An octomino in the magnetic field B = 2

· ■ · ·
■ ■ ■ ■
■ ■ ■ ·

These unit squares have the origin at the picture's lower left corner. Bound the lowest eigenvalue λ₁ of the continuum (−i∇ − A)², with curl A = B and hard walls.

Bounds, including that on |A|, are rounded outwards (lower ones down, upper ones up). Percentages come from the printed bounds.

The flux is 2×8/2π = 2.55 quanta. Take A = B(−0.6y + 0.8, 0.4x − 0.7).

hull corner | A/B | squared
(4, 1) | (0.2, 0.9) | 0.85
(4, 2) | (−0.4, 0.9) | 0.97
(2, 3) | (−1, 0.1) | 1.01
(1, 3) | (−1, −0.3) | 1.09
(0, 2) | (−0.4, −0.7) | 0.65
(0, 0) | (0.8, −0.7) | 1.13
(3, 0) | (0.8, 0.5) | 0.89

So |A| ≤ 1.07B, and by the triangle inequality no √λₙ moves faster than 1.07 per unit of B. If the bound so carried for level n exceeds Ritz value n − 1, Lehmann–Goerisch restores tight lower bounds below n. Each step thus spends at least one level. At B = 0, where Lehmann–Goerisch starts the chain from Liu's bound on a higher level, 3.2183 ≤ λ₁ ≤ 3.2187. Each row carries one bound to the next field, checks it against the Ritz value below it, and encloses λ₁ there.

at the old B | new B | carried bound | Ritz | λ₁
λ₁₆ ≥ 34.56 | 0.1 | (√34.56 − 0.107)² ≥ 33.31 | λ₁₅ ≤ 32.80 | 3.219 to 3.220
λ₁₅ ≥ 32.55 | 0.32 | (√32.55 − 0.2354)² ≥ 29.91 | λ₁₄ ≤ 29.57 | 3.228 to 3.229
λ₁₄ ≥ 29.42 | 0.38 | (√29.42 − 0.0642)² ≥ 28.72 | λ₁₃ ≤ 28.39 | 3.232 to 3.233
λ₁₃ ≥ 28.11 | 0.54 | (√28.11 − 0.1712)² ≥ 26.32 | λ₁₂ ≤ 26.04 | 3.246 to 3.248
λ₁₂ ≥ 25.83 | 0.58 | (√25.83 − 0.0428)² ≥ 25.39 | λ₁₁ ≤ 25.11 | 3.251 to 3.252
λ₁₁ ≥ 24.92 | 0.8 | (√24.92 − 0.2354)² ≥ 22.62 | λ₁₀ ≤ 22.30 | 3.280 to 3.282
λ₁₀ ≥ 22.19 | 0.92 | (√22.19 − 0.1284)² ≥ 20.99 | λ₉ ≤ 20.87 | 3.300 to 3.302
λ₉ ≥ 20.77 | 1.16 | (√20.77 − 0.2568)² ≥ 18.49 | λ₈ ≤ 18.34 | 3.349 to 3.350
λ₈ ≥ 18.29 | 1.4 | (√18.29 − 0.2568)² ≥ 16.15 | λ₇ ≤ 15.97 | 3.408 to 3.409
λ₇ ≥ 15.94 | 1.54 | (√15.94 − 0.1498)² ≥ 14.76 | λ₆ ≤ 14.55 | 3.447 to 3.449
λ₆ ≥ 14.48 | 1.66 | (√14.48 − 0.1284)² ≥ 13.51 | λ₅ ≤ 13.37 | 3.484 to 3.485
λ₅ ≥ 13.31 | 1.98 | (√13.31 − 0.3424)² ≥ 10.92 | λ₄ ≤ 10.70 | 3.594 to 3.596
λ₄ ≥ 10.65 | 2 | (√10.65 − 0.0214)² ≥ 10.51 | λ₃ ≤ 9.506 | 3.60224 to 3.60272

After 13 steps with 1236 quintic functions (3.6 s), 3.60224 ≤ λ₁ ≤ 3.60272, a width of 0.12% of the magnetic shift, which is about 3.60272 − 3.2183 = 0.38442. Also 6.160 ≤ λ₂ ≤ 6.162 and 9.492 ≤ λ₃ ≤ 9.506. The Landau bound λ₁ ≥ B reaches 56% of λ₁, and the diamagnetic bound, which is the field-free 3.2183, reaches 89%. Uncertified, the field-free state has the position covariance C ≈ [0.296, 0.005; 0.005, 0.159], so its shift B² det C/tr C ≈ 0.414 in the best linear gauge is 1.08 times the true one.